Stretching zero-point energy of 2-methylpyrrole

Consider the 7 bonds to hydrogen of 2-methylpyrrole (SMILES Cc1ccc[nH]1), leaving out all other motion: 1 and 2 are C–H (1.105 Å, a = 1.97 Å⁻¹); 3 is C–H (1.099 Å, a = 1.93 Å⁻¹); 4 is N–H (1.012 Å, a = 2.13 Å⁻¹); 5 is C–H (1.088 Å, a = 1.89 Å⁻¹); 6 is C–H (1.088 Å, a = 1.9 Å⁻¹); 7 is C–H (1.089 Å, a = 1.9 Å⁻¹). With Δrᵢ a bond's extension and aᵢ its Morse parameter, let xᵢ = aᵢΔrᵢ ∈ ℝ, pᵢ = −i∂/∂xᵢ and yᵢ = 1 − exp(−xᵢ). Wilson's kinetic matrix and B3LYP/def2-SVP force constants, rounded and without couplings under 0.4%, give symmetric matrices g and f. In cm⁻¹, H = p·gp + y·fy, with

p·gp = 70.4(p₁² + p₂²) + 67.5p₃² + 81.3p₄² + 64.8p₅² + 65.5(p₆² + p₇²) − 3.2(p₁p₂ + p₁p₃ + p₂p₃),
y·fy = 33300(y₁² + y₂²) + 36400y₃² + 41200y₄² + 41000y₅² + 40200y₆² + 40100y₇² + 590y₁y₂ + 320(y₁y₃ + y₂y₃).

Bound its lowest eigenvalue E. All claims are about this model, not about experiment.

Bounds, including any figure marked "at least", are rounded outwards (lower ones down, upper ones up); within lower bounds, ε and d·η/2 are rounded up, and the bonds' energies down. The percentages below come from the printed numbers.

Uncoupled, each bond would be a Morse oscillator with energy √(gᵢᵢfᵢᵢ) − gᵢᵢ/4, in all 2·1513.5172 + 1550.6071 + 1809.8553 + 1613.7693 + 1606.3080 + 1604.2884 = 11211.8625. Since |2gᵢⱼpᵢpⱼ| ≤ ε(gᵢᵢpᵢ² + gⱼⱼpⱼ²) for ε = |gᵢⱼ|/√(gᵢᵢgⱼⱼ), and likewise for f, paying for the cross terms leaves the shares (0.953, 0.953, 0.952, 1, 1, 1, 1) of the gᵢᵢ and (0.986, 0.986, 0.99, 1, 1, 1, 1) of the fᵢᵢ. So E ≥ 2·1467.43 + 1505.66 + 1809.85 + 1613.76 + 1606.3 + 1604.28 = 11074.71, and with one quantum in bond 1 the next level is at least 13908.93.

Completing a square with any vector field F(x) gives p·gp ≥ div F − F·g⁻¹F. Take F = N(y − η) for a matrix N with diagonal d, so that div F = Σdᵢ(1 − yᵢ), and put η = f⁻¹d/2. What remains is a quadratic form, and

E ≥ tr N − d·η/2 whenever f − Nᵀg⁻¹N ⪰ 0.

For N = diag(1505.4, 1505.4, 1538, 1830.1, 1629.9, 1622.6, 1620.6) that matrix has the pivots 1070, 882, 0.742, 3.62, 3.49, 4.11, 3.14, and E ≥ 11252 − 118.95. The choice N = √(gf) makes the matrix vanish. Its trace is half the sum of the harmonic frequencies 3024.5, 3083.1, 3149.9, 3241.3, 3245.4, 3259.9, 3660.4, which before their rounding is at least 11332.2230. It has d = (1530.77, 1530.77, 1567.18, 1830.18, 1629.97, 1622.68, 1620.66) and η = (0.0227, 0.0227, 0.0213, 0.0222, 0.0199, 0.0202, 0.0202), whose unrounded values give d·η/2 ≤ 120.7071.

From above, take the product of exp(−bᵢ(1 − mᵢ)xᵢ + bᵢyᵢ), with b = (21.75, 21.75, 23.22, 22.51, 25.15, 24.77, 24.74) and means ⟨y⟩ = m = (0.0227, 0.0227, 0.0213, 0.0222, 0.0199, 0.0202, 0.0202). Its energy is 5545.486 (kinetic) + 5546.245 (variances) + 120.753 (m·fm). Ritz's method multiplies it by polynomials in y. Each distance below is to the best opposite bound, 11211.523562 or 11211.523564, relative to the anharmonic correction 120.7071.

method | bound | distance | time
N diagonal | ≥ 11133.05 | 65% | 40 ms
N on bonds that meet (13 entries) | ≥ 11211.5159 | 0.0063% | 30 ms
N full (49 entries) | ≥ 11211.5159 | 0.0063% | 10 ms
degree 0 (1 function) | ≤ 11212.49 | 0.80% | 50 ms
degree 2 (36 functions) | ≤ 11211.539 | 0.013% | 50 ms
degree 4 (330 functions) | ≤ 11211.523589 | 2.2×10⁻⁵% | 50 ms
degree 6 (1716 functions) | ≤ 11211.523564 | 1.7×10⁻⁶% | 90 ms

Temple's inequality, with the variance 0.001707 at degree 6 and the next level's bound 13908.93, gives E ≥ 11211.523562. That beats the full N. So 11211.523562 ≤ E ≤ 11211.523564 for 2-methylpyrrole, and the uncoupled value is too high by at least 0.33.

Forcing some entries of N to zero, and maximizing its trace again, shows what the 5 kinds of pair with the largest |NᵢⱼNⱼᵢ| are worth; the loss is the fall in the lower bound. Couplings are relative to the geometric mean of the diagonal, and the correlation of the y's is the Ritz state's.

pairs | bonds | in g | in f | correlation | loss
(1,3) (2,3) | C–H, C–H | −0.023 | 0.005 | −0.014 | 40
(1,2) | C–H, C–H | −0.023 | 0.009 | −0.016 | 21
(1,4) (2,4) | C–H, N–H | 0 | 0 | 0.000 | <0.3
(1,5) (2,5) | C–H, C–H | 0 | 0 | 0.000 | <0.3
(1,6) (2,6) | C–H, C–H | 0 | 0 | 0.000 | <0.3

For other masses, recalculate the full N, and the Ritz value at degree 6 with b and m adapted to the new g. A deuteron on bond 1 makes g₁₁ = 37.97 and 10812.574 ≤ E ≤ 10812.583. A deuteron on bond 3 makes g₃₃ = 36.37 and 10802.062 ≤ E ≤ 10802.072. A deuteron on bond 4 makes g₄₄ = 43.39 and 10727.850 ≤ E ≤ 10727.858. A deuteron on bond 5 makes g₅₅ = 34.95 and 10786.068 ≤ E ≤ 10786.076. A deuteron on bond 6 makes g₆₆ = 35.33 and 10788.124 ≤ E ≤ 10788.133. A deuteron on bond 7 makes g₇₇ = 35.33 and 10788.661 ≤ E ≤ 10788.669. In this model deuterium therefore prefers bond 4 (N–H), by at least 58 cm⁻¹.

Gaps and ratios use the printed bounds unless stated. Intermediate decimals and uncertified values are each rounded from full precision. The final lower bound is from Temple's inequality.